A donor in an anisotropic sheet and a parabolic channel

The masses along x and y are 1 and 0.2. In effective atomic units H = ½p_x² + 2.5p_y² + 2.5y² − 1/r. Enclose E, the lowest level with even parity under x → −x and even parity under y → −y, in the 2D continuum.

Bounds are rounded outwards (lower ones down, upper ones up). Gaps and percentages come from the printed numbers.

Without the attraction the spectrum starts at E₀ = 2.5, the zero-point energy of the well.

Lowering every inverse mass to 1 and dropping the harmonic term leaves a Coulomb level with n = 1/2, so E ≥ −1/(2·1·0.5²) ≥ −2.000. From above, the trial function e^(−λr) with n, abs(m) = 1/2, 0 has ⟨H⟩ = 1.5λ² − 2λ + 1.875/λ², and λ = 1.3 gives E ≤ 1.045.

To prove E ≥ ε, show that H − ε has no negative eigenvalue. For a share t of the kinetic energy, write H − ε = [t(p² + λ²)/2 − 1/r] + W. The bracket is diagonal in the Sturmians, which are Coulomb functions with the common exponent λ and ⟨1/r⟩ = 1. Its entries are tλn − 1, with n = radial nodes + |m| + ½, so only the first few are negative. W is a sum of squares ‖Xψ‖². Projecting each Xψ on a few Sturmians can only lower it, and leaves a finite matrix (Bazley–Fox).

Take t = 1, λ = 1.75 and ε = 0.468, so that W = 2|p_y − iy|² + 0.5y² + 0.00075 in this sector, where |X|² means X†X. Drop the last term, which is positive. Let c₁ to c₈ be ψ's coefficients on (n, abs(m)) = (1/2, 0), (3/2, 0), (5/2, 0), (5/2, 2), (7/2, 0), (7/2, 2), (9/2, 0), (9/2, 2). The bracket is nonnegative on all others, and on these it gives
  −0.125c₁² + 1.625c₂² + 3.375c₃² + 3.375c₄² + 5.125c₅² + 5.125c₆² + 6.875c₇² + 6.875c₈².
Projected on n ≤ 5/2, the term in |p_y − iy|² adds
  0.2977(c₁ + 1.979c₂ − 0.07937c₃ + 2.609c₄ − 3.859c₅ + 3.743c₆ + 0.9598c₇ − 1.073c₈)²
  + 0.2516(c₂ − 5.284c₃ + 3.948c₄ + 5.349c₅ − 5.530c₆ − 1.065c₇ + 1.191c₈)².
The term in y² adds
  0.03499(c₁ − 3c₂ + 3c₃ − (5√3/3)c₄ − c₅ + (√15/3)c₆)²
  + 0.1399(c₂ − 3c₃ + (5√3/6)c₄ + 3c₅ − (2√15/3)c₆ − c₇ + (√5/2)c₈)².
The sum has the diagonal 0.208, 3.50, 12.0, 9.91, 18.1, 18.0, 7.57, 7.75. Eliminating c₈ down to c₁ gives the pivots 7.75, 7.50, 15.7, 8.61, 9.26, 5.16, 2.32, 0.018. With no negative pivots, E ≥ 0.468.

Now every square is projected on n ≤ N + 1 and abs(m) ≤ max abs(m) + 1. The upper bound is Rayleigh–Ritz's on n ≤ N, with its own λ, and both are checked in interval arithmetic.
N | max abs(m) | functions | λ | t | lower | upper | gap/binding | seconds, given λ
1/2 | 0 | 1 | 1.8 | 0.98 | 0.39 | 1.05 | 0.36 | 0.05
3/2 | 1 | 2 | 1.8 | 0.93 | 0.51 | 0.82 | 0.17 | 0.06
5/2 | 2 | 4 | 1.7 | 0.98 | 0.580 | 0.701 | 0.066 | 0.05
9/2 | 4 | 9 | 1.7 | 0.96 | 0.631 | 0.6812 | 0.028 | 0.05
13/2 | 6 | 16 | 1.7 | 0.95 | 0.649 | 0.6779 | 0.016 | 0.05
19/2 | 9 | 30 | 1.7 | 0.94 | 0.661 | 0.6766 | 0.0086 | 0.05
27/2 | 13 | 56 | 1.7 | 0.94 | 0.6682 | 0.67634 | 0.0045 | 0.05
39/2 | 17 | 108 | 1.7 | 0.93 | 0.6720 | 0.67622 | 0.0023 | 0.07
55/2 | 21 | 198 | 1.7 | 0.93 | 0.6740 | 0.67620 | 0.0012 | 0.1
79/2 | 27 | 378 | 1.7 | 0.93 | 0.6751 | 0.67619 | 6.0e-4 | 0.3
109/2 | 35 | 684 | 1.7 | 0.93 | 0.67561 | 0.67619 | 3.2e-4 | 1
The binding energy obeys 1.82381 ≤ E₀ − E ≤ 1.82439, and relative gaps use its lower end. The earlier lower bounds fall short of the best upper one by 147% (heaviest mass) and 11% (the worked projection).

At N = 55/2 and ε = 0.6740, W = 0.035p_x² + 2.035|p_y − iy|² + 0.465y² + 0.01715. Without the term in p_x², the bound is 0.630; without |p_y − iy|², the bound is 0.03; without y², the bound is 0.48.

Keeping only the lowest angular momenta, at N = 55/2 and the same λ, with t searched afresh:
max abs(m) | its weight in ψ at N = 109/2 (uncertified) | lower | upper
0 | 0.9877 | 0.649 | 0.774
2 | 0.0115 | 0.6720 | 0.690
4 | 6.8e-4 | 0.6738 | 0.6774
6 | 3.2e-5 | 0.6740 | 0.67631
8 | 2.4e-6 | 0.6740 | 0.67621

The best Ritz function's moments (uncertified), with the first trial's in brackets, are ⟨1/r⟩ ≈ 2.57 (2.60), ⟨x²⟩ ≈ 0.273 (0.444), ⟨y²⟩ ≈ 0.392 (0.444), ⟨p_x²⟩ ≈ 1.17 (0.845) and ⟨p_y²⟩ ≈ 0.672 (0.845).

Other levels, bounded the same way:
sector | level | lower | upper | level − E ≥ | ≤
odd in x, even in y | 1 | 2.1514 | 2.1515 | 1.4752 | 1.4759

Varying the coefficient of y²:
coefficient of y² | E₀ | binding at least | at most
0.4 | 1 | 1.4110 | 1.4120
1.6 | 2 | 1.7087 | 1.7098
2.5 | 2.5 | 1.8238 | 1.8244
6.4 | 4 | 2.0999 | 2.1011